Moment bounds for a tetrahedron of two-orbital ions with 12 electrons

The cluster has eight orbitals and 12 electrons, with model parameters in eV:
- ions A, B, C and D: orbitals a and b at ε = 0, with a raised by 1; U = 5, J = 0.8
Each atom has Σ εᵢnᵢ + U Σ nᵢ↑nᵢ↓, plus Kanamori's (U − 5J/2)nᵢnⱼ − 2J Sᵢ·Sⱼ + J(c†ᵢ↑c†ᵢ↓cⱼ↓cⱼ↑ + h.c.) for each pair of its orbitals. The hopping −t Σσ (c†ᵢσ cⱼσ + h.c.) has t = 0.8 for A(a)–B(a), B(a)–C(a), C(a)–D(a), A(a)–D(a), A(a)–C(a) and B(a)–D(a).

E(S) is this finite model's lowest energy with total spin S, measured from 48 eV, the rounded minimum without hopping. Do high-degree operators on single atoms or bilinears between atoms give the better lower bound?

Bounds are rounded outwards (lower ones down, upper ones up, after a tiny safety margin that can shift even round values). Gaps and percentages come from the printed numbers, and those marked ≤ are rounded up.

Writing n(s) for n electrons with spin s, the interacting atoms have these lowest energies at and near their fillings:
- A, B, C and D: 2(0) at 4.719; 2(1) at 3.6; 3(1/2) at 12; 4(0) at 24

Without hopping, a lowest state has 3(1/2) on A, 3(1/2) on B, 3(1/2) on C and 3(1/2) on D, at 12 + 12 + 12 + 12. With it, numerical eigenvectors give E(0) ≤ −1.2868, E(1) ≤ −1.0138 and E(2) ≤ 0.0001. For certified lower bounds we minimize ⟨H⟩ over symmetric moments that make ⟨X†Y⟩ positive semidefinite for X and Y in one list for the whole cluster, in a state annihilated by Σnᵢ − 12, by the total Sᶻ − S and S⁺, and by operators that lead to an impossible sector. The list always has 1, c, c† and the bilinears within each atom.

One route adds the bilinears between atoms, which gives the D, Q and G conditions. The other makes each interacting atom's density matrix positive, and adds the spin-½ parts of its cubic operators c†cc and quintic ones c†c†ccc, with adjoints, in which just one orbital, a hopping one, appears an odd number of times. For example, with A's orbitals numbered in order, the commutator of c₁↑ with that atom's energy is c₁↑ + 5n₁↓c₁↑ + 2.6n₂↑c₁↑ + 3.4n₂↓c₁↑ − 0.8S⁻₂c₁↓ + 0.8c†₁↓c₂↓c₂↑. Spin dressing adds Sᶻc↑ + S⁻c↓, with an ion's spin and another atom's hopping electron.

constraints | moments for each S | seconds | E(0) ≥ | E(1) ≥ | gap/|E(0)|
atomic density matrices | 20, 35 | 0.2 | −3.201 | −3.201 | 149%
those + cubic | 34, 63 | 0.6 | −2.023 | −1.396 | 57%
those + cubic + quintic | 64, 123 | 0.8 | −2.023 | −1.387 | 57%
DQG | 28, 53 | 0.5 | −1.3059 | −1.0149 | 1.5%
DQG + atomic density matrices | 31, 58 | 1.1 | −1.3059 | −1.0149 | 1.5%
both routes | 71, 138 | 1.5 | −1.3059 | −1.0149 | 1.5%
both + spin dressing | 90, 180 | 2.5 | −1.2976 | −1.0146 | 0.84%

For the singlet, which hopping takes down to −1.29 eV, the atomic route leaves 39 times the gap that DQG does. The trial states put the triplet 273 meV above the singlet, and the table proves at least 272.2 meV. These are some uncertified optimal moments for S = 0, each rounded on its own, where a hop is Σσ (c†c + h.c.).

mean of | first row | with cubic | DQG | last row | trial state, symmetrized
electrons in A(a) | 1.000 | 1.001 | 1.010 | 1.002 | 1.001
electrons in A(b) | 2.000 | 1.999 | 1.990 | 1.998 | 1.999
spin squared on A | 0.750 | 0.680 | 0.681 | 0.679 | 0.680
hop A(a)–B(a) | 0.667 | 0.610 | 0.466 | 0.461 | 0.456
spin product of A and B | −0.250 | −0.227 | −0.227 | −0.226 | −0.227

Scaling every hopping changes the comparison as follows.

S | factor | E(S) ≤ | with cubic | gap | DQG | gap
0 | 0.25 | −0.09624 | −0.1874 | 95% | −0.09693 | 0.72%
0 | 0.5 | −0.3683 | −0.671 | 82% | −0.3717 | 0.92%
0 | 2 | −3.8347 | −5.086 | 33% | −3.8761 | 1.1%
0 | 4 | −9.7477 | −11.415 | 17% | −9.7660 | 0.19%
1 | 0.25 | −0.065217 | −0.1054 | 62% | −0.065243 | 0.040%
1 | 0.5 | −0.26038 | −0.411 | 58% | −0.26058 | 0.077%
1 | 2 | −3.45765 | −3.888 | 12% | −3.45785 | ≤0.01%
1 | 4 | −9.43994 | −9.633 | 2.0% | −9.44000 | ≤0.01%